Moment hierarchy for the spin-1/2 XYZ model on the square-octagon lattice with centred octagons, J = (1, 1, 1), η = 0.5, Δ = −0.3

Spins 1/2 with Pauli matrices X, Y, Z sit on the infinite square-octagon lattice with centred octagons. Its 2D cell has five sites (A, B1 to B4), and B4(1,0) is B4 shifted by (1,0) cells. Each cell's 14 bonds form three symmetry classes:
class 1, J₁ = 1: B1–B2, B1–B4(1,0), B2–B3(0,1), B3–B4(1,−1) (making squares)
class 2, J₂ = 1: B1–B3, B2–B4 (making dimers)
class 3, J₃ = 1: A–B1, A–B1(−1,0), A–B2, A–B2(0,−1), A–B3, A–B3(−1,0), A–B4, A–B4(0,−1) (spokes, making a connected net)
H = Σ J (XᵢXⱼ + η YᵢYⱼ + Δ ZᵢZⱼ) counts each bond once, with η = 0.5 and Δ = −0.3. Bound the ground-state energy per site, e.

Bounds and proved ranges are rounded outwards (lower ends down, upper ends up). Gaps and percentages come from the printed numbers.

Let x₁, x₂, x₃ be the means of ⟨XX⟩ over each class, y₁, y₂, y₃ those of ⟨YY⟩ over each class and z₁, z₂, z₃ those of ⟨ZZ⟩ over each class. Then e = 0.8 x₁ + 0.4 x₂ + 1.6 x₃ + 0.4 y₁ + 0.2 y₂ + 0.8 y₃ − 0.24 z₁ − 0.12 z₂ − 0.48 z₃. One bond splits into blocks with ZZ = −1 and 1, with levels −1.2, 1.8, −0.8, 0.2. Term by term, e ≥ −(14/5) × 1.2 = −3.3600.

Any state bounds e from above. These repeat a unit along the given cell vectors, perhaps with commuting or disjoint gates on top, so that interval arithmetic can evaluate them on the infinite lattice.
optimized unit | repeated by | e ≤
ten unentangled spins | (1,1) (1,−1) | −1.2888
ten spins with 28 commuting gates exp(−iθSᶻSᶻ), one a bond, in local axes | (1,1) (1,−1) | −1.2928
one 16-site and one 4-site cluster | (2,0) (0,2) | −1.2918
one 16-site and one 4-site cluster joined by four 4-site gates | (2,0) (0,2) | −1.2932

The matrix ⟨P†Q⟩ over any list of operators is positive semidefinite in every state. A ground state averaged over symmetries keeps its energy, so entries can be equated under translations and 8 point operations, and many vanish or coincide by spin symmetries and time reversal. Optimizing over the remaining entries, or moments, is a semidefinite program, whose dual certificate is verified in interval arithmetic. Lists are centred on A and B1, with 1 included, and reach is the sum of an operator's sites' distances from the centre, in bonds. For example, with A, B1, B2, B3 as sites 0 to 3, the matrix's real part includes
P \ Q | X₀ | X₁ | X₂ | iZ₀Y₂ | iZ₀Y₃
X₀ | 1 | x₃ | x₃ | y₃ | y₃
X₁ | x₃ | 1 | x₁ | 0 | 0
X₂ | x₃ | x₁ | 1 | −z₃ | 0
iZ₀Y₂ | y₃ | 0 | −z₃ | 1 | ⟨Y₂Y₃⟩
iZ₀Y₃ | y₃ | 0 | 0 | ⟨Y₂Y₃⟩ | 1

rung | operators added (how many at each centre) | moments | e ≥ | relative gap to −1.2932 | seconds
1 | X, Y, Z to reach 1 (27+18); H's own bond strings to reach 1 (24+15) | 30 | −1.5950 | 23% | <0.1
2 | X, Y, Z to reach 3 (123+117); H's own bond strings to reach 4 (132+117) | 1221 | −1.3198 | 2.1% | 1
3 | other Pauli strings on bonds to reach 2 (96+54) | 1380 | −1.3085 | 1.2% | 2
4 | X, Y, Z to reach 8 (723+717); H's own bond strings to reach 5 (228+204); other Pauli strings on bonds to reach 4 (264+234) | 4389 | −1.3077 | 1.1% | 60

Starting from rung 3's −1.3085, each group of operators is either dropped or extended by one shell, and the extensions' gains were used to choose rung 4:
operators | e ≥ if dropped | next reach (how many) | moments | e ≥ if extended
X, Y, Z | −1.3198 | 4 (207+195) | 1503 | −1.3081
H's own bond strings | −1.4675 | 5 (228+204) | 2262 | −1.3085
other Pauli strings on bonds | −1.3198 | 3 (192+162) | 2070 | −1.3082
Dropping H's own bond strings costs most, 0.159 or 1039% of that rung's gap.

Rung 4 raises the −3.3600 found by hand to −1.3077, with a separate certificate that isn't printed. So −1.3077 ≤ e ≤ −1.2932, which is 0.0044 to 0.0189 below the unentangled state's −1.2888. Diagonalizing 10 sites with periods (1,1) (1,−1) gives an uncertified −1.2964. Minimizing and maximizing a mean under rung 3 and e ≤ −1.2932 bounds it too.
symmetry-averaged mean | rung 4, uncertified | best trial state | proved range
x₁ | −0.939 | −0.954 | −0.981 to −0.826
x₂ | −0.939 | −0.953 | −0.981 to −0.822
x₃ | 0.009 | 0.006 | not run
y₁ | −0.104 | 0.009 | not run
y₂ | −0.104 | 0.013 | not run
y₃ | −0.149 | −0.199 | not run
z₁ | −0.105 | −0.030 | not run
z₂ | −0.106 | −0.025 | not run
z₃ | 0.108 | 0.033 | −0.067 to 0.289
XX on A–B1(0,−1) (2 steps) | −0.007 | not run | −0.165 to 0.162
XX on A–A(1,0) (2 steps) | 0.425 | not run | −0.887 to 0.920
XX on A–B1(0,1) (3 steps) | −0.005 | not run | −0.274 to 0.247
XX on A–A(1,1) (3 steps) | 0.423 | not run | not run
XX on A–B1(1,−1) (4 steps) | −0.006 | not run | not run

At other values of Δ, rung 3 and a state with commuting gates, its repeating unit and angles chosen afresh for each row, give these bounds, beside some of the rung's uncertified means:
Δ | e ≥ | e ≤ | relative gap | z₁ | z₂ | z₃ | XX on A–B1(0,−1)
−0.9 | −2.5663 | −2.5521 | 0.56% | 0.98 | 0.98 | 0.98 | 0.01
−0.7 | −2.0238 | −1.9990 | 1.2% | 0.95 | 0.95 | 0.96 | 0.02
−0.5 | −1.5127 | −1.4772 | 2.4% | 0.79 | 0.79 | 0.84 | 0.02
−0.1 | −1.3676 | −1.3096 | 4.4% | −0.25 | −0.24 | −0.12 | −0.02
0.1 | −1.4799 | −1.3547 | 9.2% | −0.28 | −0.26 | −0.18 | −0.02
0.5 | −1.7460 | −1.4931 | 17% | −0.33 | −0.29 | −0.21 | −0.05